Pairing of 8 active electrons in levels of a ring: quasi-spin bounds

Above one frozen level, the model keeps seven levels (m=±1, m=±2, m=±3, m=±4, m=±5, m=±6, m=±7) at ε = 0, 3, 8, 15, 24, 35, 48 (in model units), with room for Ω = 2, 2, 2, 2, 2, 2, 2 time-reversed pairs. All 8 electrons are paired (seniority 0). With p_j pairs in level j, and S₊ = Σ S_j₊ creating a pair in any state,
H = 6 p₂ + 16 p₃ + 30 p₄ + 48 p₅ + 70 p₆ + 96 p₇ − G S₊S₋, G = 8.
Bound the lowest energy E in this sector.

Bounds are rounded outwards (lower ones down, upper ones up), and the terms that go into them to the safe side. Gaps come from the printed numbers, unless stated otherwise.

The levels are quasi-spins 1, 1, 1, 1, 1, 1, 1, with S_j₊S_j₋ = p_j(Ω_j − p_j + 1). The Fermi sea p = (2, 2, 0, 0, 0, 0, 0) gives E ≤ 12 − 8·(2·1 + 2·1) = −20. The total quasi-spin is ≤ 7, so its Casimir gives S₊S₋ ≤ 4·11 = 44 and E ≥ 12 − 8·44 = −340. The state φ that attains 44 fills each level to 2/7, and has energy (2/7)·532 − 352 ≤ −200.0.

Cauchy–Schwarz. With weights w = 0.194, 0.182, 0.163, 0.143, 0.123, 0.105, 0.09 of sum 1, S₊S₋ ≤ Σ S_j₊S_j₋/w_j, so H ≥ Σ f_j(p_j) with convex f_j:
f₁ = −(8/0.194) p(3 − p), increments −82.5, 0
f₂ = 6 p − (8/0.182) p(3 − p), increments −81.9, 6.0
f₃ = 16 p − (8/0.163) p(3 − p), increments −82.2, 16.0
f₄ = 30 p − (8/0.143) p(3 − p), increments −81.9, 30.0
f₅ = 48 p − (8/0.123) p(3 − p), increments −82.1, 48.0
f₆ = 70 p − (8/0.105) p(3 − p), increments −82.4, 70.0
f₇ = 96 p − (8/0.09) p(3 − p), increments −81.8, 96.0
The 4 smallest increments end at −82.1 (next: −81.9) and give p = (1, 0, 1, 0, 1, 1, 0), so E ≥ −82.48 + 0 − 82.16 + 0 − 82.09 − 82.39 + 0 ≥ −329.2.

Pair vibrations (RPA). Close the lowest two levels, with four pairs and energy 12. Let b = S_j₋/√Ω_j above and S_j₊/√Ω_j below. Then b†b is at most the number of excitations and [b, b†] ≤ 1, so Bogoliubov's sum of squares for true bosons, if stable, still bounds H from below. Give the bosons the coupling 0.83, and bound the other 7.17 of G by the Casimir. The modes solve
2/z + 2/(z − 6) + 2/(16 − z) + 2/(30 − z) + 2/(48 − z) + 2/(70 − z) + 2/(96 − z) = 1/0.83.
At z = 10.69 the left side is at most 0.18710 + 0.42644 + 0.37665 + 0.10358 + 0.05361 + 0.03373 + 0.02345 < 1/0.83, so this chemical potential is stable, and the roots below that are ≤ 1.49 and 10.69. Their shifts from the closed levels give the zero-point energy, so E ≥ 12 − (1.49 − 0) − (10.69 − 6) − 7.17·44 ≥ −309.7.

Two-level pieces. Write H as a sum of six pieces, each with one step of the spectrum and a share of G, so that E is at least the sum of their minima. With q pairs above level k, a piece is tridiagonal in q, for two quasi-spins that Perron–Frobenius makes maximal.
k | piece | quasi-spins | q | lowest ≥
1 | 6 q − 0.56 S₊S₋ | 1, 6 | 2 to 4 | −6.17
2 | 10 q − 1.2 S₊S₋ | 2, 5 | 0 to 4 | −28.39
3 | 14 q − 1.68 S₊S₋ | 3, 4 | 0 to 4 | −48.35
4 | 18 q − 1.84 S₊S₋ | 4, 3 | 0 to 4 | −58.83
5 | 22 q − 1.76 S₊S₋ | 5, 2 | 0 to 4 | −61.99
6 | 26 q − 0.96 S₊S₋ | 6, 1 | 0 to 2 | −36.70
Piece 1 has diagonal (−1.44, 0.08, 3.84) and off-diagonal −0.56·(√60, √72). Shifted by 6.17, its pivots are 4.73, 2.27, 0.072 > 0.
Piece 2 has diagonal (−4.8, −9.2, −8.8, −3.6, 6.4) and off-diagonal −1.2·(√40, √108, 12, √112). Shifted by 28.39, its pivots are 23.6, 16.7, 10.3, 4.67, 0.23 > 0.
Piece 6 has diagonal (−34.56, −4.72, 28.96) and off-diagonal −0.96·(√72, √60). Shifted by 36.70, its pivots are 2.14, 0.973, 8.8 > 0.
Summing all six, E ≥ −240.5.

Barta. No off-diagonal element of H is positive, so E is at least the least local energy Hψ/ψ of any ψ > 0. With the amplitude Π x_j^p_j on each placement of the 4 pairs, Hψ/ψ = Σ 2ε_j p_j − G[4 + (Σ p_j/x_j)(Σ (Ω_j − p_j) x_j)]. For x = 1, 0.935, 0.836, 0.734, 0.63, 0.541, 0.461, the five lowest of the 161 fillings p and the highest are
(0, 0, 0, 2, 2, 0, 0): 156 − 8·(4 + 5.9·7.546) ≥ −232.2
(2, 2, 0, 0, 0, 0, 0): 12 − 8·(4 + 4.1391·6.404) ≥ −232.1
(0, 0, 2, 2, 0, 0, 0): 92 − 8·(4 + 5.118·7.134) ≥ −232.1
(0, 2, 2, 0, 0, 0, 0): 44 − 8·(4 + 4.532·6.732) ≥ −232.1
(0, 0, 0, 0, 2, 2, 0): 236 − 8·(4 + 6.872·7.932) ≥ −232.1
(2, 0, 0, 0, 0, 0, 2): 192 − 8·(4 + 6.3384·7.352) ≥ −212.8
So E ≥ −232.2.

The projected BCS state (S₁₊ + 0.94 S₂₊ + 0.85 S₃₊ + 0.74 S₄₊ + 0.63 S₅₊ + 0.53 S₆₊ + 0.44 S₇₊)⁴|0⟩/4! has a squared norm of about 97.4, the t⁴ coefficient of (1 + t)² (1 + 0.8836 t)² (1 + 0.7225 t)² (1 + 0.5476 t)² (1 + 0.3969 t)² (1 + 0.2809 t)² (1 + 0.1936 t)². It has ⟨p⟩ ≈ 0.880, 0.814, 0.710, 0.578, 0.447, 0.333, 0.238 and, from unrounded values, Σ 2ε_j⟨p_j⟩ ≤ 101.1953 and ⟨S₊S₋⟩ ≥ 40.99081, so E ≤ 101.1953 − 8·40.99081 ≤ −226.731. Barta's least and greatest local energies Hψ/ψ for a converged ψ > 0 (161 components, 30 ms) give −226.750 ≤ E ≤ −226.749, with ⟨p⟩ ≈ 0.878, 0.812, 0.709, 0.580, 0.449, 0.332, 0.240. That upper bound is a gain of 206.749 on the sea, of which this projected state misses 0.0087%.

The column G = 8 gives the gap from each lower bound above to −226.749, as a share of that gain. The other two use their own gains, and retuned, unrounded bounds.
method | G = 2 | G = 8 | G = 32 | time
Casimir | 422% | 55% | 12% | <1 ms
Cauchy–Schwarz | 126% | 50% | 34% | 20 ms
bosons | 213% | 40% | 8.9% | 0.2 s
two-level pieces | 91% | 6.7% | 0.37% | 0.1 s
Barta | 41% | 2.6% | 0.16% | 40 ms